Rydberg blockade on a 48-site patch of the triangular lattice, at detuning Δ = 0.5

48 atoms sit on a triangular grid of spacing 1 (dots are empty):
 .   1   2   .   .   .   .
   .   .   3   4   5   6   7
 .   .   8   9  10  11  12
  13  14  15  16  17  18   .
19  20  21  22  23  24   .
   .  25  26  27  28  29  30
 .  31  32  33  34  35  36
  37  38  39  40  41   .   .
42  43  44  45  46   .   .
   .   .   .   .  47  48   .
A radius of 1.9 blockades 196 pairs. No such pair may be doubly excited. In units of half the Rabi frequency, H = −Σ σˣᵢ − Δk on the allowed configurations, where k counts excited atoms and Δ = 0.5. Bound the lowest energy E₀.

Bounds, including those on Hψ/ψ, ⟨k⟩ and the cliques' levels, are rounded outwards (lower ones down, upper ones up). Widths come from the printed bounds.

Keeping the blockade only inside the cliques {1,2,3}, {4,5,9,10}, {6,7,11,12}, {8,15,16,21}, {13,14,19,20}, {17,18,23,24}, {22,27,28,33}, {25,26,31,32}, {29,30,35,36}, {34,40,41,46}, {37,38,42,43}, {39,44,45}, {47,48} enlarges the space, which can only lower the energy. Each clique is then a superatom whose drive grows as √size, with lowest level −(0.5 + √(0.25 + 4×4))/2 > −2.266, −(0.5 + √(0.25 + 4×3))/2 = −2 and −(0.5 + √(0.25 + 4×2))/2 > −1.687, so E₀ ≥ −10×2.266 − 2×2 − 1.687 = −28.347. Keeping it inside the larger parts {1…24} and {25…48}, with 2626 and 2626 states, certified diagonalization gives E₀ ≥ −11.212 − 11.212 = −22.424.

Off-diagonal elements are ≤ 0, so E₀ ≥ min Hψ/ψ for any ψ > 0 (Barta). The N(k) configurations with k excitations leave at most F(k) atoms free to be excited. Take ψ = 0.58ᵏ. Then Hψ/ψ (last column) is lowest for an excited set that leaves the most free:
k | N | F | −k/0.58 − 0.5k − 0.58F ≥
0 | 1 | 48 | −27.84
1 | 48 | 45 | −28.33
2 | 932 | 42 | −28.81
3 | 9624 | 38 | −28.72
4 | 58,492 | 34 | −28.62
5 | 218,816 | 29 | −27.95
6 | 512,332 | 26 | −28.43
7 | 750,428 | 22 | −28.33
8 | 681,123 | 17 | −27.66
9 | 379,840 | 13 | −27.56
10 | 129,818 | 10 | −28.05
11 | 26,440 | 6 | −27.95
12 | 2791 | 2 | −27.85
13 | 72 | 0 | −28.92
So this ψ gives E₀ ≥ −28.92. From above, ψ = 0.5ᵏ weights the rows by N×0.25ᵏ, mostly k = 1 (1.4%), k = 2 (6.9%), k = 3 (17.8%), k = 4 (27.0%), k = 5 (25.2%), k = 6 (14.8%), k = 7 (5.4%) and k = 8 (1.2%). The unrounded weights give ⟨k⟩ ≥ 4.406, so E₀ ≤ −(0.5 + 2/0.5)⟨k⟩ ≤ −19.82.

Now let ψ be any function of k. Barta gives E₀ ≥ −28.08 if every ratio r(k) = ψ(k+1)/ψ(k) has F(k)r(k) ≤ 28.08 − 0.5k − k/r(k−1). Rounding each down:
  r(0) = 28.08/48 → 0.585
  r(1) = (28.08 − 0.5 − 1/0.585)/45 → 0.5749
  r(2) = (28.08 − 1 − 2/0.5749)/42 → 0.5619
  r(3) = (28.08 − 1.5 − 3/0.5619)/38 → 0.5589
  r(4) = (28.08 − 2 − 4/0.5589)/34 → 0.5565
  r(5) = (28.08 − 2.5 − 5/0.5565)/29 → 0.5722
  r(6) = (28.08 − 3 − 6/0.5722)/26 → 0.5613
  r(7) = (28.08 − 3.5 − 7/0.5613)/22 → 0.5504
  r(8) = (28.08 − 4 − 8/0.5504)/17 → 0.5614
  r(9) = (28.08 − 4.5 − 9/0.5614)/13 → 0.5806
  r(10) = (28.08 − 5 − 10/0.5806)/10 → 0.5856
  r(11) = (28.08 − 5.5 − 11/0.5856)/6 → 0.6326
  r(12) = (28.08 − 6 − 12/0.6326)/2 → 1.5553
and finally 28.08 − 6.5 − 13/1.5553 ≈ 13 ≥ 0. This is a tridiagonal eigenproblem with squared off-diagonals (k+1)F(k) = 48, 90, 126, 152, 170, 174, 182, 176, 153, 130, 110, 72, 26. Rayleigh's upper bound replaces F(k) by its mean (k+1)N(k+1)/N(k), giving 48, 77.7, 92.9, 97.2, 93.5, 84.3, 71.8, 58.1, 45.2, 34.2, 24.6, 15.2, 4.36.

Barta's and Rayleigh's bounds, each optimized separately, with parameters counted after symmetry and widths relative to the 13.4 that driving provably gains below −6.5:
  ψ(k), from the two tridiagonal eigenvalues (13 parameters): [−28.08, −19.90], 61%
The larger parts do better from below, and narrow that to [−22.424, −19.90], 19%.

Elsewhere ψ(k) gives [−10.24, −8.67] at Δ = −4, [−24.81, −17.77] at Δ = 0, [−40.11, −30.05] at Δ = 2 and [−261.34, −260.21] at Δ = 20. For large Δ the ends approach −13Δ − 26/Δ and −13Δ − 4.36/Δ.